Beyond T2 with three-electron density matrices: HPB⁻, (8e, 7o)

The model geometry is Cs, with these bond lengths in Å: B–P 1.79; P–H 1.49. Angle: H–P–B 57°. H is the Coulomb Hamiltonian of 8 electrons in the 7 natural orbitals of a ¹A′ CASSCF/cc-pVDZ solution, with 7 inner orbitals (6 a′, 1 a″) kept full. This finite model is defined by its integrals in double precision, and its lower bounds say nothing about the continuum.

Orbitals (Cs labels; main atomic weights):
1 (a′): on P; P 3p 45%, P 3s 42%
2 (a′): σ(P–H); H 1s 36%, P 3p 36%
3 (a″): π(B–P); P 3p 74%, B 2p 25%
4 (a′): on B; B 2s 62%, B 2p 24%
5 (a″): π*(B–P); B 2p 70%, P 3p 26%
6 (a′): in-plane π*(B–P); B 2p 69%, P 3p 29%
7 (a′): σ*(P–H); H 1s 48%, P 3p 27%

The determinant Φ with occupations |2222000⟩ lies at −365.8992 hartree. E is H's lowest singlet eigenvalue, in millihartree (mEh) from there, and −E will be called the correlation energy. How much of the gap that the two-electron conditions leave do the four three-electron conditions close, and which of them matter?

Energy bounds are rounded outwards (lower ones down, upper ones up). The gaps and percentages that follow come from the printed numbers, except the last sentence's shares, which are rounded to add up to 100%.

⟨H⟩ is linear in the one- and two-electron density matrices (the moments), so its minimum under conditions that every state obeys is a lower bound, here certified in interval arithmetic. The minimizing moments are called the optimum. With annihilators a, occupations n = a†a and their total N, ⟨B†B⟩ ≥ 0 for any linear combination B of monomials aa (D), a†a† (Q) or a†a (G). For aaa (T1) or a†aa (T2), the three-electron terms cancel in ⟨B†B + BB†⟩ ≥ 0. The moments are spin-invariant, and obey the sum rules ⟨X(N − 8)⟩ = ⟨XS_z⟩ = 0 for X = 1 or a†a.

Full CI (260 ¹A′ functions) gives a state Ψ with the leading weights |2222000⟩ 0.928, |2202200⟩ 0.015, |2220020⟩ 0.013, |2022002⟩ 0.0070, |2112110⟩ 0.0065, |2220200⟩ 0.0045. Ψ proves E ≤ −58.0356 and is numerically exact, so a lower bound's gap to that is its own slack. With two-electron moments alone:
conditions | E ≥ | gap | gap over −E | seconds
DQG | −74.34 | 16.3044 | 28% | 0.2
DQG+T1 | −62.73 | 4.6944 | 8.1% | 0.4
DQG+T1+T2 | −58.555 | 0.5194 | 0.89% | 2.2

T1 and T2 each ask only that a sum of two squares be positive. With three-electron moments as further unknowns, each square can be held positive alone: ⟨B†B⟩ ≥ 0 for B of type aaa (D3) and a†a†a† (Q3), which add up to T1, and a†aa (E3) and a†a†a (F3), which add up to T2. The sum rules, now also with X = a†a†aa, tie the 56 electron triples to the 28 pairs. The unknowns grow from 365 to 3,903, and the new conditions are matrices of these sizes, by spatial symmetry.
operators | a′ | a″
D3, Q3, spin 1/2 | 60 | 52
D3, Q3, spin 3/2 | 15 | 20
E3, F3, spin 1/2 | 185 | 158
E3, F3, spin 3/2 | 75 | 72

Each line below adds some of them to DQG+T1+T2. An eigenvalue is the least value of a condition's mean square over B with coefficients of norm 1, and the last column has those below −10⁻⁵ of the conditions left out, at the optimum found. That optimum is uncertified. Its three-electron moments do not enter ⟨H⟩ and need not be unique, so one violated inequality can sometimes be mended at no cost, even where the whole condition cannot.
added | E ≥ | gap over −E | share of the DQG+T1+T2 gap closed | seconds | eigenvalues
D3 and Q3 | −58.551 | 0.89% | 0.8% | 48 | E3 −0.0044, F3 −0.0042
E3 | −58.337 | 0.52% | 42% | 51 | D3 −0.00001, Q3 −0.0016, F3 −0.0023
F3 | −58.1580 | 0.21% | 76% | 51 | D3 −0.00030, Q3 −0.00006, E3 −0.00077
E3 and F3 | −58.0838 | 0.083% | 91% | 59 | D3 −0.00002, Q3 −0.00003
all four | −58.0790 | 0.075% | 92% | 62 | –

With D3 and Q3, the optimum violates E3, for example on orbitals 3 [π(B–P)], 5 [π*(B–P)] and 6 [in-plane π*(B–P)]. Take B₁ = a†₅↓a₆↑a₃↑, B₂ = a†₃↓a₆↑a₃↑ and B₃ = a†₃↓a₆↑a₅↑.
rounded mean of | Ψ | optimum
B₁†B₁ = n₃↑(1−n₅↓)n₆↑ = n₃↑n₆↑ − n₃↑n₅↓n₆↑ | 0.021586 | 0.021481
B₂†B₂ = n₃↑(1−n₃↓)n₆↑ | 0.003160 | 0.003239
B₃†B₃ = (1−n₃↓)n₅↑n₆↑ | 0.000800 | 0.000778
B₁†B₂ = −n₃↑n₆↑a†₃↓a₅↓ | 0.000780 | 0.000809
B₁†B₃ = −n₆↑a†₃↑a†₃↓a₅↓a₅↑ | 0.003300 | 0.003607
B₂†B₃ = (1−n₃↓)n₆↑a†₃↑a₅↑ | 0.001008 | 0.000991
For B = B₁ + 2B₂ − 6B₃, the last column gives ⟨B†B⟩ = 0.021481 + 4×0.003239 + 36×0.000778 + 4×0.000809 − 12×0.003607 − 24×0.000991 = −0.001387, against 0.002354 in Ψ. T2 lets this pass, because the optimum's ⟨BB†⟩ is about 33, which makes up for it. Imposing this 3×3 block alone gains next to nothing.

With E3, the optimum violates F3, for example on orbitals 1 [on P], 3 [π(B–P)] and 4 [on B]. Take B₁ = a†₁↑a†₄↑a₃↓ and B₂ = a†₁↑a†₃↑a₄↓.
rounded mean of | Ψ | optimum
B₁†B₁ = (1−n₁↑)n₃↓(1−n₄↑) = n₃↓ − n₁↑n₃↓ − n₃↓n₄↑ + n₁↑n₃↓n₄↑ | 0.0002 | 0.0001
B₂†B₂ = (1−n₁↑)(1−n₃↑)n₄↓ | 0.0001 | 0.0000
B₁†B₂ = −(1−n₁↑)a†₃↑a†₃↓a₄↓a₄↑ | 0.0000 | −0.0007
In the last column B₂ has a mean square of about zero, which by Cauchy–Schwarz leaves no room for such a cross term. For B = B₁ + B₂, ⟨B†B⟩ = 0.0001 + 0.0000 − 2×0.0007 = −0.0013, against 0.0003 in Ψ. T2 lets this pass, because the optimum's ⟨BB†⟩ is about 0.029, which makes up for it. Imposing this 2×2 block alone gains next to nothing.

The optima can be compared with Ψ. In this selection, n with no arrow counts both spins, and S is an orbital's spin.
rounded mean of | Ψ | all four | DQG+T1+T2 | DQG
n₁ | 1.989 | 1.989 | 1.989 | 1.982
n₂ | 1.963 | 1.963 | 1.962 | 1.950
n₃ | 1.954 | 1.954 | 1.953 | 1.933
n₄ | 1.944 | 1.944 | 1.943 | 1.930
n₅ | 0.059 | 0.059 | 0.060 | 0.082
n₆ | 0.056 | 0.056 | 0.057 | 0.073
n₇ | 0.034 | 0.034 | 0.035 | 0.050
a†₅↑a†₅↓a₃↓a₃↑ | −0.121 | −0.121 | −0.122 | −0.132
a†₆↑a†₆↓a₄↓a₄↑ | −0.112 | −0.113 | −0.113 | −0.117
a†₇↑a†₇↓a₂↓a₂↑ | −0.085 | −0.085 | −0.086 | −0.120
S₃·S₅ | −0.008 | −0.008 | −0.007 | −0.011
S₂·S₆ | −0.007 | −0.007 | −0.007 | −0.005

So −58.0790 ≤ E ≤ −58.0356. The three-electron conditions divide the gap by about 0.5194/0.0434 = 12, for 28 times the run time. What is left is the sum of the certificate's squares in Ψ. In the one found, before rounding, F3 holds 56%, E3 holds 37%, Q3 holds 6% and the others 1%.